A ground-state bootstrap for a spin-½ chain of period two with YIY, XZ, ZZ and X terms

Each cell n ∈ ℤ has two spins ½, with Pauli matrices (Xₙ, Yₙ, Zₙ) and (X′ₙ, Y′ₙ, Z′ₙ), and

H = Σₙ [Y′ₙY′ₙ₊₁ + 1.5 X′ₙZₙ₊₁ − 0.75 ZₙZ′ₙ + X′ₙ].

Without a trial state, bound ⟨X′ₙZₙ₊₁⟩ and the energy per cell, e, in every translation-invariant ground state.

Bounds are rounded outwards (lower ones down, upper ones up). Widths and percentages come from the printed bounds.

A ground state is stationary and no local operator A can lower its energy, so ⟨[H, A]⟩ = 0 and ⟨A†[H, A]⟩ ≥ 0. For example,

[H, Xₙ] = 2i(1.5X′ₙ₋₁Yₙ − 0.75YₙZ′ₙ),
[H, Zₙ] = 0,
[H, X′ₙ] = 2i(−0.75ZₙY′ₙ − Y′ₙ₋₁Z′ₙ − Z′ₙY′ₙ₊₁),
[H, Z′ₙ] = 2i(−Y′ₙ − 1.5Y′ₙZₙ₊₁ + Y′ₙ₋₁X′ₙ + X′ₙY′ₙ₊₁).

A semidefinite program over locally translation-invariant density matrices on five spins (ordered 1, 1′, 2, …) gives only ⟨X′ₙZₙ₊₁⟩ ≥ −1. Each line adds one equation, or the real part of one inequality, rescaled and with its strings translated to the origin. It was picked for its gain and brevity, from up to 12 violated ones tried at that step. Its value at the previous optimum and the program's new bound follow. Any last steps that gained almost nothing are left out.
- A = Z₁Y′₁Z₂: ⟨6Z₁Z′₁ + 3X′₁Z₂ + 4Z₁Z′₁Z₂⟩ = 0 (was −3.00), and now ⟨X′ₙZₙ₊₁⟩ ≥ −0.958.

Starting afresh from ⟨X′ₙZₙ₊₁⟩ ≤ 1:
- A = X₂ − iX′₁Y₂: ⟨9Z₁Z′₁ − 12X′₁Z₂ + 6X′₁Z′₂ − 8Y′₁Y′₂⟩ ≥ 12 (was −12.00), and now ⟨X′ₙZₙ₊₁⟩ ≤ 0.328.
- A = X₁X′₁ − 3Y₁Y′₁: ⟨18X′₁ + 57X′₁Z₂ + 18X′₁Z′₂ + 4Y′₁Y′₂⟩ ≤ 0 (was 31.20), and now ⟨X′ₙZₙ₊₁⟩ ≤ 0.065.
- A = Z₁Y′₁Z₂: ⟨6Z₁Z′₁ + 3X′₁Z₂ + 4Z₁Z′₁Z₂⟩ = 0 (was 4.63), and now ⟨X′ₙZₙ₊₁⟩ ≤ −0.014.
- A = 2X₂ − iX′₁Y₂: ⟨9Z₁Z′₁ − 15X′₁Z₂ + 6X′₁Z′₂ − 4Y′₁Y′₂⟩ ≥ 12 (was 8.74), and now ⟨X′ₙZₙ₊₁⟩ ≤ −0.212.

Starting afresh from e ≤ 2.796:
- A = X₁Y′₁ − iY₁Y′₁ − 2Y₁Z′₁: ⟨10Z₁ + 9X′₁ + 2Z₁X′₁ − 3Z₁Z′₁ + 18X′₁Z₂ + 6Z₁Z₂ + 6X′₁X′₂ + 8Y′₁Y′₂ + 3Z₁X′₁Z₂ + 6X′₁Z₂X′₂⟩ ≤ −4 (was 58.94), and now e ≤ 1.001.
- A = X₂ − iX′₁Y₂: ⟨9Z₁Z′₁ − 12X′₁Z₂ + 6X′₁Z′₂ − 8Y′₁Y′₂⟩ ≥ 12 (was −7.78), and now e ≤ −0.464.
- A = 2Y′₁X₂ − iZ′₁X₂ + Z′₁Y₂: ⟨8Z₁ − 12X′₁ − 3Z′₁ + 15Z₁Z′₁ + 4X′₁Z₂ − 6X′₁Z′₂ − 8Y′₁Y′₂ + 6X′₁Z₂Z′₂ + 4Y′₁Z₂Y′₂ + 4Y′₁Y′₂Z₃⟩ ≥ 8 (was −18.28), and now e ≤ −0.586.

The state may be averaged over complex conjugation and over the Pauli strings that commute with H, which settles many equations. With the remaining ones that fit the window (for single strings A within it), and the inequalities of all A on k adjacent spins, the bounds are as follows. Where a smaller program happened to certify slightly more, the tables keep its bound. Widths are those of e, relative to the estimate |e| ≈ 2.70677 from the trial state below.

spins | k | equations | ⟨X′ₙZₙ₊₁⟩ | e | width / |e| | time
4 | 1 | 4 | −0.958 to −0.023 | −2.796 to −0.437 | 87% | 0.09 s
5 | 2 | 12 | −0.958 to −0.803 | −2.796 to −2.610 | 6.9% | 0.2 s
6 | 3 | 36 | −0.935 to −0.875 | −2.724 to −2.657 | 2.5% | 2 s
7 | 4 | 112 | −0.935 to −0.875 | −2.724 to −2.658 | 2.4% | 14 s

A matrix-product state of bond dimension 8 has ⟨X′ₙZₙ₊₁⟩ = −0.9216 and proves e ≤ −2.70677. On seven spins:

conditions | ⟨X′ₙZₙ₊₁⟩
equations only | −0.935 to 0.935
equations, k = 1 | −0.935 to −0.034
equations, k = 2 | −0.935 to −0.851
equations, k = 3 | −0.935 to −0.875
equations, k = 4 | −0.935 to −0.875
e ≤ −2.70677 only | −0.953 to −0.855
equations, k = 4, e ≤ −2.70677 | −0.924 to −0.899 (unconverged)

The interval from commutators, of width 0.060, is 1.6 times narrower than the one from the trial energy, of width 0.098. On seven spins positivity alone gives e ≥ −2.724, and commutators add nothing to these digits. Without a trial state, the best bounds are −0.935 ≤ ⟨X′ₙZₙ₊₁⟩ ≤ −0.875 and −2.724 ≤ e ≤ −2.658. They come from the first table's row for seven spins. The programs' certificates are not printed.